13 repelling beads joined by 24 springs

Classical beads a to m move in a plane. Each of the springs ab, ac, am, bc, bf, bl, cd, cj, de, df, di, ef, em, fg, gh, gi, gl, hi, hm, ij, jk, jl, kl, km has the energy r²/2, and each of the 78 pairs of beads adds 1/r, r being their distance. Springs can cross. Enclose the lowest energy E₀.

Bounds are rounded outwards (lower ones down, upper ones up), the best c down, and energies in other dimensions up. Unless stated otherwise, gaps come from the printed bounds, and shares of the gap are rounded so that they add up.

For any w > 0, 1/r ≥ m(w) − wr²/2 with m = (3/2)w^(1/3), and equality at w = 1/r³. Giving each pair a weight w leaves Σ m(w) plus a quadratic form in the positions, with the matrix Ω = L − L(w), where L is the springs' graph Laplacian and L(w) that of the weights. So Ω ⪰ 0 proves E₀ ≥ Σ m(w).

Equal weights. The degrees are 3, 4, 4, 4, 3, 4, 4, 3, 4, 4, 3, 4, 4, and det(λ − L) = λ(λ − 3)(λ − 5)²(λ − 7)(λ² − 6λ + 7)²(λ² − 8λ + 13)². Its lowest nonzero root, 1.5858, must cover the eigenvalue 13w of L(w), so w = 0.1219 (rounded down) and E₀ ≥ 58.01.

Paths. There are 24, 42, 12 pairs at graph distances D = 1, 2, 3. Try w = c/D³. By Cauchy–Schwarz a pair's r² is at most D times the sum of r² along a shortest path, so it loads each spring there by c/D², shared equally among such paths. The loads, divided by c, are
am em hm km: 1 + 5/4 + (4/3)/9 = 2.3981
bf bl cd cj di fg gl ij: 1 + 4/4 + (7/3)/9 = 2.2593
ab ac de ef gh hi jk kl: 1 + 3/4 + 1/9 = 1.8611
bc df gi jl: 1 + 2/4 + 1/9 = 1.6111
Loads up to 1 keep Ω ⪰ 0, so c ≈ 0.4170. The unrounded c gives m ≈ 1.12064, 0.56032, 0.37355 and E₀ ≥ 54.91. Testing Ω directly allows c = 0.5941, for 61.78.

Free weights. E is convex in the Gram matrix of the beads, so its minimum in 12 dimensions is easy to find, and its unrounded distances give the best w, here rounded down.
pairs | D | r | w | m | r in 2D
ab ac de ef gh hi jk kl | 1 | 1.235 | 0.531 | 1.2147 | 0.85–1.11
am em hm km | 1 | 1.512 | 0.289 | 0.9917 | 1.62–2.24
bc df gi jl | 1 | 1.158 | 0.644 | 1.2953 | 0.87–1.06
bf bl cd cj di fg gl ij | 1 | 1.447 | 0.329 | 1.0355 | 1.40–1.82
ad af aj al be bk ce ck dh eg ei fh gk hj hl ik | 2 | 2.095 | 0.108 | 0.7143 | 1.26–2.81
ae ak eh hk | 2 | 1.978 | 0.129 | 0.7579 | 2.17–2.96
ah ek | 2 | 2.797 | 0.0456 | 0.5359 | 3.30–3.86
bd bj cf cl dg fi gj il | 2 | 1.853 | 0.157 | 0.8092 | 1.13–2.60
bg ci dj fl | 2 | 2.047 | 0.116 | 0.7315 | 2.37–2.38
bm cm dm fm gm im jm lm | 2 | 1.985 | 0.127 | 0.7540 | 0.89–1.74
ag ai bh ch dk ej el fk | 3 | 2.693 | 0.0512 | 0.5570 | 2.50–3.37
bi cg dl fj | 3 | 2.351 | 0.0769 | 0.6379 | 1.52–3.21
Ω has the diagonal 0.811, 1.266, 1.266, 1.266, 0.811, 1.266, 1.266, 0.811, 1.266, 1.266, 0.811, 1.266, 1.828, and exact elimination finds only the positive pivots 0.811, 0.995, 0.599, 0.834, 0.506, 0.324, 0.686, 0.257, 0.04, 0.02, 0.04, 0.008. So E₀ ≥ 65.12. Weights of 14 digits (0.01 s) give 65.18, and with the best of 150 descents in 2D,
65.18 ≤ E₀ ≤ 70.89.

Relative to the upper bound, the gap is 18% with equal weights, 23% with paths, 13% with the best c and 8.1% with free weights. The relaxed optimum spans 4 dimensions (numerically), with Σx² = 8.10, 8.10, 4.26, 2.68 along its principal axes. The trial has Σx² = 14.0, 12.9. Of the gap, from unrounded values, 7.9% is the quadratic form Ω, and the tangents lose 92.1%, led by the rows of bm (28.0%), bd (14.8%) and ab (12.3%). The best energies found in 1D (95.29) and in 3D (66.72) obey the same bound.